A parabolic quantum dot with Rashba coupling in a magnetic field

An electron in the continuum plane has H = ½π² + 4.5r² + 0.25(σ_xπ_y − σ_yπ_x) − 0.25σ_z, with π = p + 1.25(−y, x) for a field B = 2.5, Pauli matrices σ and ħ = m = e = 1. Enclose E, the second level with J = L_z + σ_z/2 = −3/2.

Bounds, including intermediate ones, are rounded outwards (lower ones down, upper ones up). Relative gaps and percentages come from the printed numbers.

The Fock–Darwin frequencies are Ω = √(9 + 1.5625) = 3.25 and Ω ± B/2 = 4.5 and 2. With n₊ and n₋ circular quanta, L_z = n₊ − n₋ and the energy is 3.25 + 4.5n₊ + 2n₋ − 0.25σ_z. The coupling raises n₊ while turning ↑ to ↓, with the squared element (0.25·4.5)²(n₊ + 1)/3.25 = (81/208)(n₊ + 1), and raises n₋ while turning ↓ to ↑, with (1/13)(n₋ + 1). The sector is a chain with energies aᵢ and bonds bᵢ from i to i + 1:
i | n₊, n₋, spin | aᵢ | bᵢ²
0 | 0, 1, ↓ | 5.5 | 2/13
1 | 0, 2, ↑ | 7 | 81/208
2 | 1, 2, ↓ | 12 | 3/13
3 | 1, 3, ↑ | 13.5 | 81/104
4 | 2, 3, ↓ | 18.5 | 4/13
5 | 2, 4, ↑ | 20 | 243/208
6 | 3, 4, ↓ | 25 | 5/13

Cutting the chain gives upper bounds. For lower bounds, Cauchy–Schwarz trades each bond b of the tail for shifts −w and −b²/w of its two sites. If the tail then stays above ε, there are at most as many levels below ε as negative pivots dᵢ = aᵢ − ε − bᵢ²/dᵢ₊₁.

Keep 3 sites, with w alternating between 0.038 and 0.069 from b₂ on. Site 3 becomes 13.5 − 0.069 − (3/13)/0.038 ≥ 7.35812, and site 4 becomes 18.5 − 0.038 − (81/104)/0.069 ≥ 7.17437. Every two sites these rise by 4.5 and 0.86. At ε = 7.02223:
  d₂ = 4.97777 − 0.038 ≈ 4.93977
  d₁ = −0.02223 − (81/208)/4.93977 ≈ −0.10106425
  d₀ = −1.52223 + (2/13)/0.10106425 ≈ 0.000031
With one negative pivot, E ≥ 7.02223. The plain cut at ε = 7.02279 has
  d₂ = 4.97721
  d₁ = −0.02279 − (81/208)/4.97721 ≈ −0.10103124
  d₀ = −1.52279 + (2/13)/0.10103124 ≈ −0.000032
With two negative pivots, E ≤ 7.02279.

Keep 5 sites, with w alternating between 0.024 and 0.066 from b₄ on. Site 5 becomes 20 − 0.066 − (4/13)/0.024 ≥ 7.113487179, and site 6 becomes 25 − 0.024 − (243/208)/0.066 ≥ 7.274951048. Every two sites these rise by 3.3 and 0.60. At ε = 7.022261326:
  d₄ = 11.477738674 − 0.024 ≈ 11.453739
  d₃ = 6.477738674 − (81/104)/11.453739 ≈ 6.40973938
  d₂ = 4.977738674 − (3/13)/6.40973938 ≈ 4.9417357701
  d₁ = −0.022261326 − (81/208)/4.9417357701 ≈ −0.10106421936
  d₀ = −1.522261326 + (2/13)/0.10106421936 ≈ 0.000000013
With one negative pivot, E ≥ 7.022261326. The plain cut at ε = 7.022261339 has
  d₄ = 11.477738661
  d₃ = 6.477738661 − (81/104)/11.4777387 ≈ 6.409881553
  d₂ = 4.977738661 − (3/13)/6.409881553 ≈ 4.94173655568
  d₁ = −0.022261339 − (81/208)/4.94173655568 ≈ −0.101064219837
  d₀ = −1.522261339 + (2/13)/0.101064219837 ≈ −0.0000000076
With two negative pivots, E ≤ 7.022261339.

In exact arithmetic, with gaps relative to the oscillator energy 3.25:
sites | first w | lower | upper | relative gap | seconds
2 | 0.079 | 7.022 | 7.097 | 0.023 | 0.04
3 | 0.038 | 7.02223 | 7.02279 | 1.7e-4 | 0.04
4 | 0.068 | 7.0222613 | 7.0222669 | 1.7e-6 | 0.04
5 | 0.024 | 7.022261326 | 7.022261339 | 4.0e-9 | 0.04

The eigenstate's weights on sites 0 to 4 are about 0.0613, 0.9239, 0.0147, 8.3e-5 and 4.9e-7 (uncertified). They give ⟨σ_z⟩ ≈ 0.848. Second-order perturbation theory from site 1 gives 7 + (2/13)/1.5 − (81/208)/5 ≈ 7.02468, which is above the best upper bound by 0.074% of 3.25.

The lowest level at six values of J:
J | without the coupling | lower | upper
3/2 | 7.5 | 7.34846 | 7.34847
1/2 | 3 | 2.92311 | 2.92312
−1/2 | 3.5 | 3.44844 | 3.44845
−3/2 | 5.5 | 5.40013 | 5.40014
−5/2 | 7.5 | 7.35454 | 7.35455
−7/2 | 9.5 | 9.31124 | 9.31125
Of these, J = 1/2 is the lowest. Any other J has n₊ ≥ 2 or n₋ ≥ 4, so its quanta carry at least 8. Completing squares with a share 0.1 of that energy absorbs the coupling, and leaves at least 3.25 + 0.9·8 + min(−0.25 − (9/104)/0.1, 0.25 − (1/26)/0.1) ≥ 9.334, so J = 1/2 is the ground state.